Bounds on He₄⁶⁺ (60° rhombus, R = 2 bohr) carried over from other molecules

Two electrons move in the continuum around fixed nuclei: He(1), He(2), He(3) and He(4) go round a rhombus of side R, whose angle at He(1) is 60°, where R = 2. In atomic units Ĥ = h₁ + h₂ + 1/r₁₂, with h = −∇²/2 − 2/r_He(1) − 2/r_He(2) − 2/r_He(3) − 2/r_He(4). Energies omit the nuclear repulsion, 5·4/2 + 4/3.464 ≈ 11.155. The point group is D2h, with He(1) at (1.73, 0, 0), He(2) at (0, 1.00, 0), He(3) at (−1.73, 0, 0) and He(4) at (0, −1.00, 0). How well do certified results for other charges and sizes bound the energy E of its lowest singlet and triplet, with no new integral?

Bounds are rounded outwards (lower ones down, upper ones up), with L/κ and its weighted sum rounded down and the cost of missing charge up. Percentages come from the printed numbers.

Let another molecule have the certified lower bound L, and fit on some of these centres when enlarged κ times. Scaling gives κT − ΣZ/r + 1/r₁₂ ≥ L/κ with its charges Z, where T is the kinetic energy. Averaging over equivalent placings shares those charges out. From a library of solved molecules of comparable charge and size, a linear program picks some, with weights w that use no more repulsion than Ĥ has (Σw ≤ 1), and leave a share t = 1 − Σwκ ≥ 0 of T. If charges totalling z are missing once w is rounded down, they and tT are bounded like a hydrogenic atom, which costs z²/t for singlets and 5z²/(8t) for triplets. Then E is at least Σ wL/κ less that cost. Each row names a molecule, its charges and the centres that it is put on, and κ is the first two centres' distance here over that in the molecule (rounded up if irrational).

singlets of diatomics | L | κ | Z at He(1) | Z at He(2) | L/κ | w
Li₂⁴⁺ (3, 3) on He(1), He(2) | −10.670 | 2/3 = 2/3 | 1.5 | 1.5 | −16.005 | 0.63
Be₂⁶⁺ (4, 4) on He(1), He(3) | −18.805 | 3.464102/2.5 ≈ 1.38565 | 4 | 0 | −13.572 | 0.054
C₂¹⁰⁺ (6, 6) on He(1), He(2) | −44.857 | 2/1.25 = 1.6 | 3 | 3 | −28.036 | 0.278
C₂¹⁰⁺ (6, 6) on He(2), He(4) | −44.857 | 2/1.25 = 1.6 | 0 | 6 | −28.036 | 0.036
weighted sum |  | 0.9972251 | 1.995 | 1.995 | −19.6194 | 0.998

With z = 2·0.005 + 2·0.005 and t = 0.0027749, E ≥ −19.6194 − 0.1442 = −19.7636.

singlets of up to three centres | L | κ | Z at He(1) | Z at He(2) | L/κ | w
Be₃¹⁰⁺ (4, 4, 4) on He(1), He(2), He(3) | −27.412 | 2/1.25 = 1.6 | 4 | 2 | −17.133 | 0.5
Be₂⁶⁺ (4, 4) on He(2), He(4) | −18.805 | 2/2.5 = 0.8 | 0 | 4 | −23.507 | 0.25
weighted sum |  | 1 | 2 | 2 | −14.4433 | 0.75

No charge is missing, so E ≥ −14.4433.

singlets of up to four centres | L | κ | Z at He(1) | Z at He(2) | L/κ | w
Li₂H₂⁶⁺ (1, 3, 1, 3) on He(1), He(2), He(3), He(4) | −13.563 | 2/2 = 1 | 1 | 3 | −13.563 | 0.5
Li₂H₂⁶⁺ (3, 1, 3, 1) on He(1), He(2), He(3), He(4) | −12.467 | 2/2 = 1 | 3 | 1 | −12.467 | 0.5
weighted sum |  | 1 | 2 | 2 | −13.0150 | 1

No charge is missing, so E ≥ −13.0150. From above, the library's best singlet trial function for this shape, that of Li₂H₂⁶⁺ (1, 3, 1, 3) on He(1), He(2), He(3), He(4), with κ = 1.6, has T ≤ 7.567, 1/r₁₂ ≤ 1.141 and Σ1/r ≥ 1.700 at He(1)/He(3) and 3.696 at He(2)/He(4), so E ≤ 7.567/1.6² + (1.141 − 4·1.700 − 4·3.696)/1.6 ≤ −9.821.

triplets of diatomics | L | κ | Z at He(1) | Z at He(2) | L/κ | w
Li₂⁴⁺ (3, 3) on He(1), He(2) | −10.670 | 2/3 = 2/3 | 1.5 | 1.5 | −16.005 | 0.63
Be₂⁶⁺ (4, 4) on He(1), He(3) | −18.805 | 3.464102/2.5 ≈ 1.38565 | 4 | 0 | −13.572 | 0.054
C₂¹⁰⁺ (6, 6) on He(1), He(2) | −44.837 | 2/1.25 = 1.6 | 3 | 3 | −28.024 | 0.278
C₂¹⁰⁺ (6, 6) on He(2), He(4) | −44.837 | 2/1.25 = 1.6 | 0 | 6 | −28.024 | 0.036
weighted sum |  | 0.9972251 | 1.995 | 1.995 | −19.6156 | 0.998

With z = 2·0.005 + 2·0.005 and t = 0.0027749, E ≥ −19.6156 − 0.0901 = −19.7057.

triplets of up to three centres | L | κ | Z at He(1) | Z at He(2) | L/κ | w
Be₃¹⁰⁺ (4, 4, 4) on He(1), He(2), He(3) | −26.903 | 2/1.25 = 1.6 | 4 | 2 | −16.815 | 0.5
Be₂⁶⁺ (4, 4) on He(2), He(4) | −18.805 | 2/2.5 = 0.8 | 0 | 4 | −23.507 | 0.25
weighted sum |  | 1 | 2 | 2 | −14.2843 | 0.75

No charge is missing, so E ≥ −14.2843.

triplets of up to four centres | L | κ | Z at He(1) | Z at He(2) | L/κ | w
Li₂H₂⁶⁺ (1, 3, 1, 3) on He(1), He(2), He(3), He(4) | −13.524 | 2/2 = 1 | 1 | 3 | −13.524 | 0.5
Li₂H₂⁶⁺ (3, 1, 3, 1) on He(1), He(2), He(3), He(4) | −12.467 | 2/2 = 1 | 3 | 1 | −12.467 | 0.5
weighted sum |  | 1 | 2 | 2 | −12.9955 | 1

No charge is missing, so E ≥ −12.9955. From above, the library's best triplet trial function for this shape, that of Li₂H₂⁶⁺ (1, 3, 1, 3) on He(1), He(2), He(3), He(4), with κ = 1.6, has T ≤ 9.802, 1/r₁₂ ≤ 0.818 and Σ1/r ≥ 1.629 at He(1)/He(3) and 3.908 at He(2)/He(4), so E ≤ 9.802/1.6² + (0.818 − 4·1.629 − 4·3.908)/1.6 ≤ −9.502.

Solving this system directly shows the losses. In brackets is each bound's distance from the direct upper bound, relative to the ionization energy (the ion's ground energy, from a separate trial function, less this level's upper bound: −5.370 + 10.001 = 4.631 for ¹Ag, −5.370 + 9.589 = 4.219 for ³B₂u):

spin | direct enclosure | direct, without electron repulsion | carried lower bounds | carried upper bound
singlet | [−10.0016252, −10.0015623] | −10.742 (16%) | −19.7636 (211%), −14.4433 (96%), −13.0150 (65%) | −9.821 (3.9%)
triplet | [−9.5890928, −9.5890730] | −10.133 (13%) | −19.7057 (240%), −14.2843 (111%), −12.9955 (81%) | −9.502 (2.1%)